The number of promoted electrons in trans-HNSO from energy bounds alone

HNSO is a chain H–N–S–O with dihedral angle τ (0° is cis), with z pointing from N to S and H in the yz plane on the +y side. It has N–H = 1.03 Å, N–S = 1.54 Å, O–S = 1.47 Å, ∠HNS = 107°, ∠OSN = 114° and τ = 180°. Ĥ is the Coulomb Hamiltonian of 18 electrons (14 more are frozen) in 11 orbitals: 7a′² 8a′² 9a′² 10a′² 11a′² 2a″² 12a′² 13a′² 3a″² of Hartree–Fock (RHF) in cc-pVDZ, and the lowest 2 of the 4 virtual combinations closest to the STO-3G space. Its rounded integrals define a finite-basis problem, not the continuum one. Energies are in mEh, with totals counted from E(RHF) = −527.329 Eh. The Fock levels are 7a′ −1414 (60% on O), 8a′ −1230 (53% on N), 9a′ −847 (36% on S), 10a′ −695 (37% on S), 11a′ −619 (50% on O), 2a″ −602 (48% on S), 12a′ −517 (54% on O), 13a′ −439 (38% on N), 3a″ −426 (51% on N), 4a″ 101 (48% on S) and 14a′ 441 (40% on S). Percentages are uncertified weights of orbitals on atoms and, below, of vectors in excitations i → a of the RHF determinant (only the largest are listed).

ψ is the lowest of 642 ¹A′ states (in Cs), and A is the number of promoted electrons, the total occupation of the orbitals that RHF leaves empty. Operators are projected on these states. Enclose ⟨A⟩ in ψ from the concavity of the lowest energy of Ĥ + λA, using a sharp floor under the second level and these trial states, found anew at each λ in fixed orbitals: Ritz vectors in the Hartree–Fock determinant's Krylov spaces. Bounds are rounded outwards. Widths are taken from the printed bounds; other table entries, intermediate steps and diagnostics use unrounded values.

As exceptions, the worked example's bounds on ⟨A⟩, its δ, each λ* and ratios quoted in the text come from the printed numbers. The Ritz bound U is rounded up, and Temple's L down.

The RHF value is 0. A's spectrum lies between A₋ = 0 and A₊ = 4. With ψ as a trial state, the lowest ¹A′ level of Ĥ + λA obeys E₀(λ) ≤ E₀(0) + λ⟨A⟩. So ⟨A⟩ is enclosed by a Ritz bound U ≥ E₀(0) and Temple's L = E − σ²/(β − E) ≤ E₀(±λ), where E and σ are a trial state's mean energy and spread. β is the second level (at λ = 0, 71% 3a″ → 4a″) rounded down, and is proved by an untimed Cholesky factorization after lifting the lowest state. λ is in mEh.

Krylov 6 (6 functions) has U = −65.72. At λ = 100, L = −55.126 − 15.078²/(353 + 55.126) ≈ −55.69, so ⟨A⟩ ≥ (−55.69 + 65.72)/100 ≈ 0.10. At λ = −50, L = −73.138 − 30.213²/(184 + 73.138) ≈ −76.69, so ⟨A⟩ ≤ (−65.72 + 76.69)/50 ≈ 0.22.
λ | E | σ | β | L | ⟨A⟩
−200 | −116.61 | 81.3 | −91 | −374.81 | ≤ 1.55
−100 | −82.92 | 40.6 | 112 | −91.37 | ≤ 0.26
−50 | −73.14 | 30.2 | 184 | −76.69 | ≤ 0.22
−20 | −68.47 | 25.7 | 219 | −70.78 | ≤ 0.26
−10 | −67.07 | 24.5 | 230 | −69.09 | ≤ 0.34
0 | −65.73 | 23.3 | 242 | −67.50 | –
20 | −63.23 | 21.2 | 264 | −64.61 | ≥ 0.05
50 | −59.88 | 18.5 | 298 | −60.84 | ≥ 0.09
100 | −55.13 | 15.1 | 353 | −55.69 | ≥ 0.10
200 | −47.79 | 10.7 | 462 | −48.02 | ≥ 0.08
500 | −34.70 | 5.28 | 780 | −34.74 | ≥ 0.06

Summed over excited states, the uncertified curvature −E₀″(0) is χ = 2×0.120²/381 (51% 13a′² → 4a″²) + 2×0.185²/384 (28% 2a″ → 4a″) + 2×0.174²/613 (41% 3a″² → 4a″²) + 2×0.143²/759 (37% 2a″ 3a″ → 4a″²) + … ≈ 0.000695. If the uncertainty δ = U − L(0) = 1.78 and χ stayed constant, ±λ would give a width of 2δ/λ + χλ, which is least, 0.099, at λ* = √(3.56/0.000695) ≈ 72. Of the actual 0.12, rounding aside, about 48% comes from the errors of L, 40% from curvature and the rest from the error of U. Upper bounds E cannot replace L: doing so at λ = ±10 would claim [0.1276, 0.1337], and miss the true 0.1360.

For each trial space, trying round λ in a range set by λ*, the excitation gap and A's spread, and with the width in units of 0.136, the distance from RHF's 0 to the uncertified true 0.136:
trial | dimension | ms each | δ | λ* | best λ tried | lower | upper | width
RHF | 1 | <0.1 | 350 | 1000 | 1000, −100 | A₋ | A₊ | 29
Krylov 2 | 2 | 0.6 | 73 | 460 | 1000, −100 | 0.0 | 1.7 | 12
Krylov 4 | 4 | 1 | 11 | 180 | 200, −50 | 0.07 | 0.49 | 3.1
Krylov 6 | 6 | 2 | 1.8 | 72 | 100, −50 | 0.10 | 0.22 | 0.88
Krylov 8 | 8 | 2 | 0.30 | 29 | ±20 | 0.117 | 0.164 | 0.35
Krylov 12 | 12 | 3 | 0.0031 | 3.0 | ±2 | 0.1338 | 0.1384 | 0.034
Krylov 16 | 16 | 5 | 0.00013 | 0.61 | ±0.5 | 0.13557 | 0.13645 | 0.0065

From Krylov 6 to Krylov 16, δ shrinks 14000-fold and the width 140-fold. Every other configuration has A ≥ 1, so the RHF determinant has a weight of at least 0.86355 in ψ. The largest changes of occupation from RHF are 11a′ −0.009, 2a″ −0.022, 3a″ −0.085, 4a″ +0.111 and 14a′ +0.025 (uncertified).

Varying O–S, with new orbitals but λ kept near its best value above, Krylov 16 gives:
O–S | RHF value | β − U | δ | λ | lower | upper
1.30 Å | 0 | 341 | 0.00021 | ±1 | 0.10578 | 0.10667
1.47 Å | 0 | 308 | 0.00013 | ±0.5 | 0.13557 | 0.13645
1.70 Å | 0 | 204 | 0.00068 | ±1 | 0.2471 | 0.2502
2.00 Å | 0 | 103 | 0.0097 | ±2 | 0.467 | 0.491
2.40 Å | 0 | 28 | 15 | ±5 | −0.9 | 5.6

So ⟨A⟩ rises at each step up to 2.00 Å.